Bazley against Temple for (p̄, K⁻, ²⁰Ne)

With rounded mass ratios and Coulomb forces alone, (p̄, K⁻, ²⁰Ne) has masses 15/8, 1 and 38 and charges −1, −1 and 10. In the 3D continuum (ħ = 1),
H = 4p₁²/15 + p₂²/2 + p₃²/76 + 1/r₁₂ − 10/r₁₃ − 10/r₂₃.
E is the bottom of the spectrum at zero total momentum.

Final and intermediate bounds are rounded outwards (lower ones down, upper ones up), with the masses around a fixed centre rounded up. Gaps come from the printed bounds.

1. Bazley's projection. Since p₃² = (p₁ + p₂)² = p₁²/2 − p₂² + 2((1/2)p₁ + p₂)², the kinetic energy is at least that of masses 1.83 and 1.03 around a fixed centre. Without 1/r₁₂ the ground state is exp(−18.3r₁₃ − 10.3r₂₃), at −183/2 − 103/2 = −143, and the next level is 309/8 higher. That alone gives E ≥ −143. The bare ground state has ⟨r₁₂⟩ = 3/36.6 + 3/20.6 − (3·18.3² + 7·18.3·10.3 + 3·10.3²)/(2·28.6³) ≤ 0.1712, so by Cauchy–Schwarz 1/r₁₂ is at least 1/0.1712 times its projector. That lifts this one state and leaves the next level where it is.
E ≥ −143 + min(1/0.1712, 309/8) = −14676/107 ≥ −137.159. It also shows that H's second level is at least −104.375.

2. Unscreened exponents. For ψ = exp(−17.9r₁₃ − 9.74r₂₃),
Hψ/ψ = −9856771/71250 + 101/(5700r₁₃) − 7/(1900r₂₃) + 1/r₁₂ − (87173/19000)·cos θ, with θ the angle at 3.
1/r₁₃ has mean and standard deviation 17.9, and 1/r₂₃ has 9.74; cos θ has mean 0 and variance 1/3. These are independent. Particle 2's cloud has the potential 1/r − (9.74 + 1/r)e^(−19.48r), and ⟨1/r₁₂²⟩ = ∫k dk/((1 + k²/1281.64)(1 + k²/379.4704))².
⟨1/r₁₂⟩ = 17.9·9.74·(17.9² + 3·17.9·9.74 + 9.74²)/27.64³ ≈ 7.747236
⟨1/r₁₂²⟩ = 2·174.346²·415.2776/225.5424² − 8·174.346⁴·ln(17.9/9.74)/225.5424³ ≈ 104.2271, so Var(1/r₁₂) ≈ 44.207
⟨1/(r₁₂r₁₃)⟩ = 17.9²·9.74·37.38/27.64² ≈ 152.6962, so their covariance is about 14.021
⟨1/(r₁₂r₂₃)⟩ = 9.74²·17.9·45.54/27.64² ≈ 101.2250, so their covariance is about 25.767
⟨cos θ/r₁₂⟩ = 174.346²/27.64³ ≈ 1.4395
H's mean is −9856771/71250 + (101/5700)·17.9 − (7/1900)·9.74 + 7.747236, between −130.313 and −130.312, so E ≤ −130.312. Its variance, about ((101/5700)·17.9)² + ((7/1900)·9.74)² + (87173/19000)²/3 + 44.207 + (101/2850)·14.021 − (7/950)·25.767 − (87173/9500)·1.4395, is at most 38.43.
Temple's inequality, mean − variance/(second level − mean), gives E ≥ −130.313 − 38.43/(130.312 − 104.375) ≥ −131.795.

3. Screened exponents. For ψ = exp(−17.7r₁₃ − 9.2r₂₃),
Hψ/ψ = −4981797/38000 − 179/(1900r₁₃) − 53/(95r₂₃) + 1/r₁₂ − (4071/950)·cos θ.
1/r₁₃ has mean and standard deviation 17.7, and 1/r₂₃ has 9.2.
⟨1/r₁₂⟩ = 17.7·9.2·(17.7² + 3·17.7·9.2 + 9.2²)/26.9³ ≈ 7.41581
⟨1/r₁₂²⟩ = 2·162.84²·397.93/228.65² − 8·162.84⁴·ln(17.7/9.2)/228.65³ ≈ 95.7404, so Var(1/r₁₂) ≈ 40.746
⟨1/(r₁₂r₁₃)⟩ = 17.7²·9.2·36.1/26.9² ≈ 143.793, so their covariance is about 12.533
⟨1/(r₁₂r₂₃)⟩ = 9.2²·17.7·44.6/26.9² ≈ 92.3377, so their covariance is about 24.112
⟨cos θ/r₁₂⟩ = 162.84²/26.9³ ≈ 1.3623
H's mean is −4981797/38000 − (179/1900)·17.7 − (53/95)·9.2 + 7.41581, between −130.485 and −130.484, so E ≤ −130.484. Its variance, about ((179/1900)·17.7)² + ((53/95)·9.2)² + (4071/950)²/3 + 40.746 − (179/950)·12.533 − (106/95)·24.112 − (4071/475)·1.3623, is at most 35.06.
Temple's inequality gives E ≥ −130.485 − 35.06/(130.484 − 104.375) ≥ −131.828.

4. Retuned exponents, aimed at Temple's bound. For ψ = exp(−17.8r₁₃ − 9.5r₂₃),
Hψ/ψ = −15386821/114000 − 109/(2850r₁₃) − 0.25/r₂₃ + 1/r₁₂ − 4.45·cos θ.
1/r₁₃ has mean and standard deviation 17.8, and 1/r₂₃ has 9.5.
⟨1/r₁₂⟩ = 17.8·9.5·(17.8² + 3·17.8·9.5 + 9.5²)/27.3³ ≈ 7.59954
⟨1/r₁₂²⟩ = 2·169.1²·407.09/226.59² − 8·169.1⁴·ln(17.8/9.5)/226.59³ ≈ 100.396, so Var(1/r₁₂) ≈ 42.643
⟨1/(r₁₂r₁₃)⟩ = 17.8²·9.5·36.8/27.3² ≈ 148.623, so their covariance is about 13.351
⟨1/(r₁₂r₂₃)⟩ = 9.5²·17.8·45.1/27.3² ≈ 97.2117, so their covariance is about 25.016
⟨cos θ/r₁₂⟩ = 169.1²/27.3³ ≈ 1.4054
H's mean is −15386821/114000 − (109/2850)·17.8 − 0.25·9.5 + 7.59954, between −130.429 and −130.428, so E ≤ −130.428. Its variance, about ((109/2850)·17.8)² + (0.25·9.5)² + 4.45²/3 + 42.643 − (109/1425)·13.351 − 0.5·25.016 − 8.9·1.4054, is at most 29.32.
Temple's inequality gives E ≥ −130.429 − 29.32/(130.428 − 104.375) ≥ −131.555.

Result: −131.555 ≤ E ≤ −130.484. Relative to the trial state's total binding, 130.484, the gaps are 9.6% (no repulsion), 5.1% (Bazley), 1.0% (Temple, unscreened exponents), 1.0% (Temple, screened exponents) and 0.82% (Temple, retuned exponents). A large basis gives −130.524 (uncertified), 1.031 above the lower bound and 0.04 below the upper. By Eckart's inequality, the ground state's weight in exp(−17.7r₁₃ − 9.2r₂₃) is at least (130.484 − 104.375)/(131.555 − 104.375) ≥ 0.960.